Proving Temple's hypothesis for ¹A₁′, ³E′ and ¹E′ in two electrons on three charges 2/3 (equilateral triangle, R = 4 bohr)

Two electrons move in the continuum around fixed point charges: X(1), X(2) and X(3) form an equilateral triangle of side R, where R = 4. In atomic units Ĥ = h₁ + h₂ + 1/r₁₂, with h = −∇²/2 − (2/3)/r_X(1) − (2/3)/r_X(2) − (2/3)/r_X(3). Energies omit the Coulomb energy among the centres, 3·(4/9)/4 ≈ 0.333. The point group is D3h, with X(1) at (2.31, 0, 0), X(2) at (−1.15, 2.00, 0) and X(3) at (−1.15, −2.00, 0). In each of the sectors ¹A₁′ (totally symmetric), ³E′ (transforming like x) and ¹E′, the levels are E₀ ≤ E₁ ≤ …, with each multiplet counted once. How much repulsion must a bound on E₁ keep for Temple's inequality to bound E₀?

Bounds are rounded outwards (lower ones and ρ down, upper ones up). Gaps and widths come from the printed numbers, and the gaps are rounded up.

For a normalized ψ of K symmetrized correlated Gaussians, λ = ⟨Ĥ⟩ is an upper bound and r = (Ĥ − λ)ψ is the residual. If λ < ρ ≤ E₁, then (Ĥ − E₀)(Ĥ − ρ) ≥ 0, which gives Temple's E₀ ≥ λ − ‖r‖²/(ρ − λ). Even with half its kinetic energy, h is certified to stay above −0.86. So with T the electrons' kinetic energy and any s > 0, Ĥ + c ≥ (T + s)/2 for c = 1.72 + s/2. Dividing the product by Ĥ + c discounts the residual's short wavelengths, and gives the weighted bound E₀ ≥ λ − μ(ρ + c)/(ρ − λ) for a certified μ ≥ 2⟨r|(T + s)⁻¹|r⟩. Both norms are rounded up far enough to cover the rounding of λ.

The states of h below −0.097 are counted by the eigenvalues above 1 of its Birman–Schwinger kernel. Expanding that in 1518 Sturmians, with a bound on the rest, shows that eigenvalue number 30 is at most 0.959, so there are only 29: 6×a₁′ + 6×e′ + 4×a₂″ + 3×e″ + a₂′. Gaussian orbitals |i⟩ approximate those, and 2×a₁′ + 2×e′ + e″ more allow for correlation. Bounds on their residuals prove h ≥ Σ eᵢ|i⟩⟨i| − 0.097(1 − P), where P projects on all 37. These are the main ones used below, with their radius about the centre of charge and their e:

orbital | √⟨r²⟩ | e
1a₁′ | 2.63 | −0.6358
1e′ | 3.32 | −0.4699
2a₁′ | 6.03 | −0.2630
2e′ | 5.5 | −0.2407
3a₁′ | 6.0 | −0.2077
3e′ | 7.6 | −0.1978
4a₁′ | 11 | −0.1432
5a₁′ | 9.1 | −0.1331
4e′ | 11 | −0.1314
5e′ | 9.8 | −0.1224
6a₁′ | 12 | −0.1187
6e′ | 14 | −0.1132

Without repulsion a configuration has its bare energy, the sum of its e. A state with an electron outside P is only known to lie above −0.6358 − 0.097 = −0.7328, a ceiling on every bound from these orbitals. Bazley's projection restores part of the repulsion: by Cauchy–Schwarz, 1/r₁₂ is at least the operator that is (Q r₁₂ Q)⁻¹ on a set Q of configurations and 0 elsewhere, so that replacement lowers every level. A bound is set either by an eigenvalue of the matrix inside Q or by something left outside. Q starts from the lowest two configurations. Each later step adds the lowest one outside if that holds the bound down, and otherwise the one that gains most at that step. The first few give a certificate: with their bare energies D on a diagonal and a rounded matrix M ≥ Q r₁₂ Q, completing squares in D + M⁻¹ − x leaves as many negative ones as there are eigenvalues below x. That is done with the exact M⁻¹ and shown rounded, without terms under 0.0005, and rounding M and x can leave it a little below the table's row for the same configurations. The conclusions use each table's last row, and not these short certificates. Each table also shows how far below λ the two bounds on E₀ fall with that ρ, rounded up.

¹A₁′ has 8·9/2 (a₁′⊗a₁′) + 8·9/2 (e′⊗e′) + 4·5/2 (a₂″⊗a₂″) + 4·5/2 (e″⊗e″) + 1·2/2 (a₂′⊗a₂′) = 93 configurations. With K = 128 (53 s), λ = −0.96280479, ‖r‖² = 0.00107, s = 0.5, c = 1.97 and μ = 2.59×10⁻⁷.

added to Q | its bare energy | ρ set by | ρ | ρ − λ | Temple gap | weighted gap
nothing |  | (1e′)² | −0.940 | 0.02280479 | 0.0470 | 0.00001170
(1a₁′)² | −0.6358 − 0.6358 = −1.2716 | (1e′)² | −0.940 | 0.02280479 | 0.0470 | 0.00001170
(1e′)² | −0.4699 − 0.4699 = −0.9398 | 1a₁′ 2a₁′ | −0.899 | 0.06380479 | 0.0168 | 0.00000435
1a₁′ 2a₁′ | −0.6358 − 0.2630 = −0.8988 | 1a₁′ 3a₁′ | −0.844 | 0.11880479 | 0.00901 | 0.00000246
1a₁′ 3a₁′ | −0.6358 − 0.2077 = −0.8435 | 1a₁′ 4a₁′ | −0.779 | 0.18380479 | 0.00583 | 0.00000168
1a₁′ 4a₁′ | −0.6358 − 0.1432 = −0.7790 | 1a₁′ 5a₁′ | −0.769 | 0.19380479 | 0.00553 | 0.00000161
1a₁′ 5a₁′ | −0.6358 − 0.1331 = −0.7689 | 1a₁′ 6a₁′ | −0.755 | 0.20780479 | 0.00515 | 0.00000152
all 93 |  | ceiling | −0.733 | 0.22980479 | 0.00466 | 0.00000140

Dropping the repulsion already gives ρ > λ. For the first three, with x = −0.722:

rows of M | rows of M⁻¹, to four decimals | diagonal of D + M⁻¹ − x
3.43  −0.96  −0.84 | 0.3215  0.0742  0.0375 | −0.2281
−0.96  3.86  0.59 | 0.0742  0.2801  −0.0170 | 0.0623
−0.84  0.59  6.04 | 0.0375  −0.0170  0.1724 | −0.0044

The quadratic form is about −0.228(v₁ − 0.325v₂ − 0.164v₃)² + 0.0865(v₂ − 0.056v₃)² + 0.0015v₃². Outside Q nothing is below 1a₁′ 3a₁′ at −0.8435, so E₁ ≥ −0.8435.

³E′ has 8·8 (a₁′⊗e′) + 8·7/2 (e′⊗e′) + 8·1 (e′⊗a₂′) + 4·4 (a₂″⊗e″) + 4·3/2 (e″⊗e″) = 122 configurations. With K = 128 (53 s), λ = −0.8752015, ‖r‖² = 0.00178, s = 0.5, c = 1.97 and μ = 1.62×10⁻⁶.

added to Q | its bare energy | ρ set by | ρ | ρ − λ | Temple gap | weighted gap
nothing |  | 1a₁′ 2e′ | −0.877 | −0.0017985 | no bound | no bound
1a₁′ 1e′ | −0.6358 − 0.4699 = −1.1057 | 1a₁′ 2e′ | −0.877 | −0.0017985 | no bound | no bound
1a₁′ 2e′ | −0.6358 − 0.2407 = −0.8765 | 1a₁′ 3e′ | −0.834 | 0.0412015 | 0.0433 | 0.0000447
1a₁′ 3e′ | −0.6358 − 0.1978 = −0.8336 | 1a₁′ 4e′ | −0.768 | 0.1072015 | 0.0167 | 0.0000182
1a₁′ 4e′ | −0.6358 − 0.1314 = −0.7672 | 1a₁′ 5e′ | −0.759 | 0.1162015 | 0.0154 | 0.0000169
1a₁′ 5e′ | −0.6358 − 0.1224 = −0.7582 | 1a₁′ 6e′ | −0.749 | 0.1262015 | 0.0142 | 0.0000157
1a₁′ 6e′ | −0.6358 − 0.1132 = −0.7490 | 1e′ 2a₁′ | −0.733 | 0.1422015 | 0.0126 | 0.0000141

In this order it takes two configurations to lift ρ above λ. For the first three, with x = −0.707:

rows of M | rows of M⁻¹, to four decimals | diagonal of D + M⁻¹ − x
4.59  −0.23  −0.61 | 0.2206  0.0078  0.0174 | −0.1781
−0.23  5.67  0.38 | 0.0078  0.1772  −0.0083 | 0.0077
−0.61  0.38  7.56 | 0.0174  −0.0083  0.1341 | 0.0075

The quadratic form is about −0.178(v₁ − 0.044v₂ − 0.098v₃)² + 0.0092(v₃ − 0.818v₂)² + 0.0019v₂². Outside Q nothing is below 1a₁′ 4e′ at −0.7672, so E₁ ≥ −0.7672.

¹E′ has 8·8 (a₁′⊗e′) + 8·9/2 (e′⊗e′) + 8·1 (e′⊗a₂′) + 4·4 (a₂″⊗e″) + 4·5/2 (e″⊗e″) = 134 configurations. With K = 128 (53 s), λ = −0.7987320, ‖r‖² = 0.00321, s = 0.5, c = 1.97 and μ = 3.73×10⁻⁶.

added to Q | its bare energy | ρ set by | ρ | ρ − λ | Temple gap | weighted gap
nothing |  | (1e′)² | −0.940 | −0.1412680 | no bound | no bound
1a₁′ 1e′ | −0.6358 − 0.4699 = −1.1057 | 1a₁′ 2e′ | −0.877 | −0.0782680 | no bound | no bound
(1e′)² | −0.4699 − 0.4699 = −0.9398 | 1a₁′ 3e′ | −0.834 | −0.0352680 | no bound | no bound
1a₁′ 2e′ | −0.6358 − 0.2407 = −0.8765 | Q's matrix | −0.810 | −0.0112680 | no bound | no bound
1a₁′ 3e′ | −0.6358 − 0.1978 = −0.8336 | 1a₁′ 4e′ | −0.768 | 0.0307320 | 0.105 | 0.0001459
1a₁′ 4e′ | −0.6358 − 0.1314 = −0.7672 | 1a₁′ 5e′ | −0.759 | 0.0397320 | 0.0808 | 0.0001137
1a₁′ 5e′ | −0.6358 − 0.1224 = −0.7582 | 1a₁′ 6e′ | −0.749 | 0.0497320 | 0.0646 | 0.0000916
all 134 |  | ceiling | −0.733 | 0.0657320 | 0.0489 | 0.0000702

In this order it takes four configurations to lift ρ above λ. For the first four, with x = −0.725:

rows of M | rows of M⁻¹, to four decimals | diagonal of D + M⁻¹ − x
3.23  −0.72  −0.13  −0.76 | 0.3299  0.0559  0.0132  0.0310 | −0.0508
−0.72  4.31  −0.77  0.22 | 0.0559  0.2479  0.0358  −0.0035 | 0.0331
−0.13  −0.77  5.58  0.40 | 0.0132  0.0358  0.1851  −0.0096 | 0.0336
−0.76  0.22  0.40  7.52 | 0.0310  −0.0035  −0.0096  0.1367 | 0.0281

The quadratic form is about −0.0508(v₁ − 1.100v₂ − 0.259v₃ − 0.610v₄)² + 0.0946(v₂ + 0.531v₃ + 0.323v₄)² + 0.0371(v₄ − 0.479v₃)² + 0.0018v₃². Outside Q nothing is below 1a₁′ 4e′ at −0.7672, so E₁ ≥ −0.7672.

Below, E₀ is enclosed by λ and the smallest gap. Separate Ritz calculations bound E₁ from above. The width of E₀'s enclosure is given relative to the ionization energy (the ion's ground energy, from a separate trial function, less this level's upper bound: −0.636 + 0.962 = 0.326 for ¹A₁′, −0.636 + 0.875 = 0.239 for ³E′, −0.636 + 0.798 = 0.162 for ¹E′).

sector | leading configurations of E₀ → E₁ (uncertified) | E₀ | width | E₁ | E₁ − E₀
¹A₁′ | (1a₁′)² (86%) → not identified | [−0.96280619, −0.96280479] | 0.00043% | [−0.733, −0.724] | [0.229, 0.239]
³E′ | 1a₁′ 1e′ (95%) → not identified | [−0.8752156, −0.8752015] | 0.0059% | [−0.733, −0.708] | [0.142, 0.168]
¹E′ | 1a₁′ 1e′ (66%) → not identified | [−0.7988022, −0.7987320] | 0.043% | [−0.733, −0.720] | [0.065, 0.079]

The second Ritz value of ψ's Gaussians, −0.717 in ¹A₁′, −0.699 in ³E′ and −0.712 in ¹E′, is above E₁ and would be a false ρ. The lowest triplet is ³E′, as the same methods give ³A₂″ ≥ −0.7577, ³A₁′ ≥ −0.7390 and at least −0.7328 in every other sector.